How a Zeeman field on N1 polarizes the rest of 1,4-azaborine

1,4-Azaborine, C₄H₆BN, is the planar ring NH–CH–CH–BH–CH–CH, numbered 1 to 6 in that order. The ring atoms lie on a circle in the yz plane, with z pointing from its centre to N1 and numbers increasing from +z towards +y, and outside bonds are radial. Its bonds, and their symmetric copies, are N1–C2 = 1.36, C2–C3 = 1.37, C3–B4 = 1.53, N–H = 1.01, C–H = 1.09 and B–H = 1.19 Å. Ĥ is the Coulomb Hamiltonian of 6 π electrons (36 more are frozen) in 6 orbitals: π₁² π₂² π₃² of Hartree–Fock (RHF) in cc-pVDZ, and the 3 virtual π combinations closest to the STO-3G space. Its rounded integrals define a finite-basis problem, not the continuum one. Energies are in Eh, with totals counted from E(RHF) = −234.116 Eh. The Fock levels are π₁ −0.572 (58% on N1), π₂ −0.350 (28% each on C2 and C6), π₃ −0.321 (27% each on C3 and C5), π₄ 0.222 (44% on B4), π₅ 0.265 (28% each on C3 and C5) and π₆ 0.465 (37% on B4). Percentages are uncertified weights of orbitals on atoms and, below, of vectors in excitations i → a of the RHF determinant (only the largest are listed).

ψ is the lowest of 95 ¹A₁ states (in C₂v), with energy E₀. Let O_b be the π spin S_z on atom b, in Löwdin-orthogonalized projections of the valence STO-3G functions. Adding −εO_a to Ĥ, where a is N1, changes ⟨O_b⟩ by εR_b to first order. Bound R_b, first when b is B4. Bounds are rounded outwards. Widths are taken from the printed bounds; other table entries, intermediate steps and diagnostics use unrounded values.

As an exception, the self-response's ratio to the uncoupled one comes from the printed numbers. Its range is rounded outwards.

R_b = 2⟨f|K⁻¹|g⟩, where K = Ĥ − E₀, and f and g are O_aψ and O_bψ, both triplets. An untimed diagonalization, then verified, supplies ψ and the gap in K ⪰ Δ for each symmetry in which f has a part:
symmetry | states | lowest state | Δ | f consists of | ‖f‖ | ‖g‖ | ⟨f, g⟩
³A₁ | 93 | 58% π₃ → π₄ | 0.226 | 53% π₁ → π₄ and 23% π₃ → π₄ | 0.2998 | 0.2937 | −0.0135

For any x and y, with residuals r = f − Kx and s = g − Ky, J = ⟨f, y⟩ + ⟨x, s⟩ is off by ⟨r|K⁻¹|s⟩. As ‖2K⁻¹ − 1/Δ‖ ≤ 1/Δ, R_b lies in 2J + (⟨r, s⟩ ± ‖r‖‖s‖)/Δ (Barnsley–Robinson). With x = y = 0 this is (−0.01348 ± 0.2998×0.2937)/0.226 ≈ [−0.45, 0.33]. Taking x = f/ω, with f's mean excitation energy ω = 0.392, and y likewise, gives −0.1491 + (−0.005494 ± 0.1052×0.1034)/0.226 ≈ [−0.222, −0.125]. Later rows make J stationary in larger spaces: the span of O_cψ over all atoms c, or excitations of the determinant. Widths are relative to the uncertified R_b = −0.183.
x and y | dimension | ms | 2J | centre shift | ± | R_b | relative width | R_a
x = y = 0 | 0 | 0.9 | 0 | −0.06 | 0.39 | [−0.45, 0.33] | 426% | [0.00, 0.80]
x ∝ f, y ∝ g | 1 | 0.9 | −0.1491 | −0.0243 | 0.0481 | [−0.222, −0.125] | 53% | [0.458, 0.557]
span of all O_cψ | 3 | 1 | −0.1573 | −0.031 | 0.0396 | [−0.228, −0.148] | 44% | [0.478, 0.562]
singles | 5 | 1 | −0.142 | −0.078 | 0.192 | [−0.42, −0.02] | 219% | [0.42, 0.78]
up to doubles | 26 | 1 | −0.155 | −0.063 | 0.15 | [−0.37, −0.06] | 169% | [0.45, 0.73]
up to triples | 67 | 1 | −0.1826 | −0.0029 | 0.0062 | [−0.192, −0.179] | 7.1% | [0.508, 0.520]
up to quadruples | 88 | 1 | −0.18301 | −0.00144 | 0.00215 | [−0.1867, −0.1823] | 2.4% | [0.5094, 0.5132]

The 3 vectors made from the correlated ψ give an interval 3.9 times narrower than the 26 excitations of the determinant.

For all atoms, beside the uncertified sum over uncoupled RHF orbitals:
b | bonds from N1 | ⟨f, g⟩ | uncoupled | x ∝ f, y ∝ g | span of all O_cψ | up to quadruples | first of all the trial spaces to fix the sign
N1 | 0 | 0.0899 | 0.206 | [0.458, 0.557] | [0.478, 0.562] | [0.5094, 0.5132] | x ∝ f, y ∝ g
C2, C6 | 1 | −0.0354 | −0.057 | [−0.22, −0.11] | [−0.183, −0.116] | [−0.1465, −0.1435] | x ∝ f, y ∝ g
C3, C5 | 2 | −0.0027 | −0.021 | [−0.055, 0.039] | [−0.048, 0.016] | [−0.0201, −0.0167] | up to triples
B4 | 3 | −0.0135 | −0.048 | [−0.222, −0.125] | [−0.228, −0.148] | [−0.1867, −0.1823] | x ∝ f, y ∝ g

Alternation of the sign with the number of bonds provably fails at C3. By the best bounds on R_a, the self-response is 2.47 to 2.50 times the uncoupled one.